Umbrella motion of dichloroborane

Let x measure the pyramidal distortion at B in dichloroborane (SMILES ClBCl), as mass-weighted distance from planarity along a relaxed path, in units of 0.73 √u Å. In cm⁻¹, on the whole line,

H = −31.6 d²/dx² + V, V = 5018x² − 753x⁴ + 131x⁶.

V was fitted to CCSD(T)/def2-TZVPP energies for |x| ≤ 1.4 (rms error 1 cm⁻¹); the rounded numbers define H. Bound the lowest even and odd levels, E₀ and E₁, and their difference δ. All claims are about this model, not about experiment.

Bounds, including derived ones and any figure marked "at most", are rounded outwards (lower ones down, upper ones up). Widths, ratios and the percentage come from the printed numbers.

V has a single minimum, at x = 0, with harmonic quantum 796.4. A tangent to V as a function of x² is an oscillator that lies under it:

V ≈ −0.12 + 3935.96x² + (0.0142 + 131x²)(x² − 2.8741)².

Dropping the last term gives E₀ ≥ 352.5, from −0.12 + √(31.6·3935.96). That falls short of the best upper bound below by 11% of the zero-point energy, 394.7. The tangent at x² = 2.875 gives E₁ ≥ 1056.0, from −2.07 + 3√(31.6·3936.64).

Bazley and Fox keep part of what was dropped: R² ≥ RPR for any projector P. For that take

V = −3503.144 + 4970.12x² + (242.6 + 131x²)(x² − 3.8)².

Its oscillator has states |n⟩ at −3503.144 + 396.303(2n + 1), and R = x² − 3.8 has ⟨n|R|n⟩ = 0.03987(2n + 1) − 3.8 and ⟨n + 2|R|n⟩ = 0.03987√((n + 1)(n + 2)). The rest of V is 242.6R² + 131(xR)². With P on the first N states of a given parity (in the last square, on x times those), only finitely many levels move. For N = 1, R|0⟩ = −3.76|0⟩ + 0.05638|2⟩ and xR|1⟩ = −0.7349|0⟩ − 1.005|2⟩ + 0.039|4⟩, so the even block is

[393.9, 45.4, −3.8; 45.4, −1388.4, −5.1; −3.8, −5.1, 63.8],

with lowest eigenvalue at least −1390; the first unmoved even level is 1649. The smaller of the two bounds E₀, and is still below the tangent bound. Upper ends in the table are Ritz values in the same N + 2 states.

N | E₀ | E₁ | δ | width/final δ | time
1 | [−1390, 395] | [−609, 1178] | [−1004, 2568] | 4.6 | 8 ms
2 | [294, 395] | [1067, 1178] | [672, 884] | 0.27 | 8 ms
3 | [394.704648, 394.704745] | [1177.17054, 1177.17101] | [782.46579, 782.46637] | 7.4×10⁻⁷ | 9 ms
4 | [394.70474435, 394.70474478] | [1177.1710046, 1177.1710066] | [782.46625, 782.46627] | 2.6×10⁻⁸ | 9 ms

The two brackets separate at N = 2. At N = 2 the lower bound on E₀ is off by at most 110 and the upper one by at most 0.30. The last row also gives E₂ in [1945.9676, 1945.9688] and E₃ in [2701.6001, 2701.6025]. So the fundamental of dichloroborane is 0.9825 times the harmonic one, and the next spacing, in [768.7965, 768.7978], is provably smaller than δ.

With the same V and other masses, and R chosen afresh for each:

change | kinetic coefficient | N | E₀ | δ | lower end/782.46625
D for H throughout | 22.6 | 4 | [334.247, 334.248] | [663.50, 663.51] | 0.848
T for H throughout | 19.3 | 4 | [309.056, 309.057] | [613.84, 613.85] | 0.784

Gaps and ratios use the printed bounds unless stated. Intermediate decimals and uncertified values are each rounded from full precision. The final bounds are the row N = 4, and the worked block is the row N = 1.